Eight neutrons in the 0k17/2 shell with a Gaussian force: bounds on the lowest I = 11 level

Eight neutrons occupy one j = 17/2 orbit, a finite basis of 18 states. In MeV,
H = −2 n₀ − 1.35 n₂ − 0.77 n₄ − 0.48 n₆ − 0.34 n₈ − 0.25 n₁₀ − 0.19 n₁₂ − 0.15 n₁₄ − 0.13 n₁₆,
where n_J counts the pairs of angular momentum J = 0, 2, …, 16. The pair energies come, scaled and rounded, from an attraction ∝ exp(−r²/μ²) that acts only in even partial waves, with μ = 1 in units of the oscillator length. Bound E, the lowest of the 74 levels with total spin I = 11.

Bounds are rounded outwards (lower ones down, upper ones up), and the certificate's collected terms down. Gaps and percentages come from the printed numbers.

⟨H⟩ depends only on the mean n_J ≥ 0, so minimizing it under any conditions that every state obeys bounds E from below. There are 8·7/2 = 28 pairs, so E ≥ 28·(−2) = −56. Written as a sum over pairs, I² fixes X = 6 n₂ + 20 n₄ + 42 n₆ + 72 n₈ + 110 n₁₀ + 156 n₁₂ + 210 n₁₄ + 272 n₁₆ at I(I + 1) + 8·6·j(j + 1) = 132 + 3876 = 4008. These sum rules give −28.45, at n₀ = 451/34 and n₁₆ = 501/34.

The square of the rank-k multipole operator (k = 2, …, 17) can't be negative. Recoupled into pairs, it is G_k = 8 + 2 Σ R_k(J) n_J ≥ 0, with R_k(J) = −18{17/2 17/2 J; 17/2 17/2 k} (a 6j symbol). With v particles unpaired (the seniority), the quasi-spin Casimir gives n₀ = (8 − v)(12 − v)/36. The levels divide into 6 with v = 4, 27 with v = 6 and 41 with v = 8, so n₀ ≤ 8/9.

Of these 17 inequalities the minimum violates nine. Each step imposes the violated one that raises the bound most. Only the closest runners-up are named, and bounds come from the unrounded minima.
1. G₁₇ ≈ 8 − 2 n₀ − 1.4316 n₂ − 0.6507 n₄ − 0.1839 n₆ − 0.0311 n₈ − 0.003 n₁₀ − 0.0001 n₁₂ − 3×10⁻⁶ n₁₄ − 2×10⁻⁸ n₁₆ is −18.5 there. Imposing G₁₇ ≥ 0 gives E ≥ −13.45, at n₀ ≈ 3.80, n₈ ≈ 12.87 and n₁₆ ≈ 11.33. In its place, G₃ (which was −25) would give −17.05, G₇ (which was −25) would give −19.21 and n₀ ≤ 8/9 would give −20.75.
2. Imposing n₀ ≤ 8/9 gives E ≥ −12.79, at n₀ = 8/9, n₂ ≈ 2.90, n₆ ≈ 11.29 and n₁₆ ≈ 12.93. In its place, G₁₅ (which was −7.8) would give −12.95, G₇ (which was −12) would give −13.12 and G₅ (which was −10) would give −13.32.
3. G₄ = 8 + (14212 n₀ + 9229 n₂ + 763 n₄ − 5474 n₆ − 5126 n₈ + 935 n₁₀ + 5489 n₁₂ + 440 n₁₄ − 6256 n₁₆)/7106 is −6.54 there. Imposing G₄ ≥ 0 gives E ≥ −12.59, at n₀ = 8/9, n₂ ≈ 4.13, n₈ ≈ 10.12, n₁₂ ≈ 2.11 and n₁₆ ≈ 10.75. In its place, G₇ (which was −2.2) would give −12.70.
4. G₇ ≈ 8 − 2 n₀ − 0.2706 n₂ + 0.8762 n₄ − 0.1587 n₆ − 0.5775 n₈ + 0.556 n₁₀ − 0.1241 n₁₂ − 0.1484 n₁₄ − 0.4522 n₁₆ is −5.86 there. Imposing G₇ ≥ 0 gives E ≥ −12.57, at n₀ = 8/9, n₂ ≈ 3.31, n₆ ≈ 8.06, n₁₀ ≈ 2.33, n₁₂ ≈ 2.20 and n₁₆ ≈ 11.21. In its place, G₅ (which was −7.8) would give −12.59.
5. G₅ ≈ 8 − 2 n₀ − 0.983 n₂ + 0.4206 n₄ + 0.8345 n₆ + 0.0042 n₈ − 0.7209 n₁₀ − 0.0181 n₁₂ + 0.707 n₁₄ − 0.9303 n₁₆ is −2.45 there. Imposing G₅ ≥ 0 gives E ≥ −12.56, at n₀ = 8/9, n₂ ≈ 3.28, n₆ ≈ 8.24, n₁₀ ≈ 2.00, n₁₂ ≈ 1.40, n₁₄ ≈ 1.79 and n₁₆ ≈ 10.39. In its place, G₁₂ (which was −0.92) would give −12.57.
6. G₃ = 8 − (9044 n₀ + 7091 n₂ + 3241 n₄ − 994 n₆ − 3766 n₈ − 3595 n₁₀ − 329 n₁₂ + 3640 n₁₄ + 1904 n₁₆)/4522 is −1.2 there. Imposing G₃ ≥ 0 gives E ≥ −12.20, at n₀ = 8/9, n₂ ≈ 2.907, n₆ ≈ 8.447, n₁₀ ≈ 1.926, n₁₂ ≈ 2.363, n₁₄ ≈ 1.030 and n₁₆ ≈ 10.438. In its place, G₁₂ (which was −0.63) would give −12.55.
7. G₁₂ ≈ 8 + 2 n₀ − 1.0065 n₂ + 0.7724 n₄ − 0.6705 n₆ + 0.5802 n₈ − 0.3031 n₁₀ − 0.5584 n₁₂ − 0.0918 n₁₄ − 0.0025 n₁₆ is −0.836 there. Imposing G₁₂ ≥ 0 gives E ≥ −12.20, at n₀ = 8/9, n₂ ≈ 2.97, n₆ ≈ 7.87, n₈ ≈ 0.541, n₁₀ ≈ 2.16, n₁₂ ≈ 1.78, n₁₄ ≈ 1.63 and n₁₆ ≈ 10.15. In its place, G₆ (which was −0.32) would give −12.20.
Now all 17 hold, and G₁₇ is no longer tight. For a certificate, subtract the conditions with rounded multipliers, collect terms, and give all 28 pairs the lowest coefficient:
H ≥ H − 0.3026 (8/9 − n₀) − 0.03564 G₄ − 0.05133 G₇ − 0.1621 G₅ − 0.2853 G₃ − 0.00873 G₁₂ − 0.003618 (X − 4008)
≥ 9.8871 − 0.7887 n₀ − 0.7886 n₂ − 0.7617 n₄ − 0.7885 n₆ − 0.7885 n₈ − 0.7886 n₁₀ − 0.7886 n₁₂ − 0.7886 n₁₄ − 0.7886 n₁₆
≥ 9.8871 − 28·0.7887 ≥ −12.20.
Leaving out one group at a time, the linear program falls to −19.85 without the odd-rank G_k, to −12.43 without seniority and to −12.35 without the even-rank G_k.

Trial states in this sector bound E from above. One of greatest G₂, with n_J ≈ 0.24, 1.87, 2.79, 3.05, 3.07, 2.93, 2.72, 3.87, 7.48, gives E ≤ −10.45. The best I = 11 vector in 974 determinants (0.1 s), with n_J ≈ 0.87, 1.32, 2.46, 2.31, 3.06, 3.39, 3.83, 4.26, 6.50, gives E ≤ −10.61. The best vector's excess of 1.59 MeV over −12.20 comes from the certificate's terms (multiplier times value in the unrounded state), led by 0.2853·2.31 for G₃ (41%), 0.1621·2.40 for G₅ (24%), 0.03564·5.66 for G₄ (13%), 0.05133·3.77 for G₇ (12%) and 0.027·2.46 for n₄ (4%). The other 6% is rounding and smaller terms.

For O of the form a†a†a† (T1) or a†a†a (T2), the three-body terms of O†O + OO† ≥ 0 cancel, which leaves 46 matrix conditions on the n_J, of size ≤ 9. Step 7 violates 34, above all T2 at rank 9/2. That one implies −38 n₀ − 50 n₂ + 114 n₄ − 4 n₆ + 63 n₈ − 8 n₁₀ + 7 n₁₂ + 16 n₁₄ − 22 n₁₆ ≥ 0, where step 7 has −382, and this cut alone gives −12.12. With all 46, a minimum (uncertified) has n_J ≈ 0.89, 2.32, 1.73, 2.75, 2.97, 2.91, 2.97, 4.40, 7.08.
conditions | E ≥ | gap | time
sum rules | −28.45 | 838% | <1 ms
linear program | −12.20 | 75% | 2 ms
+ T1 | −11.97 | 64% | 30 ms
+ T2 | −11.44 | 39% | 60 ms
Gaps to the upper bound are shares of the 2.13 MeV of binding below −8.48, the mean energy of all states. So −11.44 ≤ E ≤ −10.61 MeV, with the lower bound from the T2 row, whose own certificate isn't printed.

Adding ⟨H⟩ ≤ −10.61 and extremizing each n_J encloses its mean in the true lowest state.
J | linear program | + T1, T2
0 | 0.00 to 0.89 | 0.00 to 0.89
2 | 0.00 to 4.95 | 0.33 to 3.51
4 | 0.00 to 7.74 | 0.24 to 4.78
6 | 0.00 to 9.13 | 0.32 to 5.49
8 | 0.00 to 9.03 | 1.06 to 6.15
10 | 0.00 to 9.69 | 1.26 to 5.86
12 | 0.00 to 13.23 | 1.51 to 8.65
14 | 0.00 to 11.75 | 3.01 to 7.93
16 | 1.42 to 10.45 | 3.14 to 7.93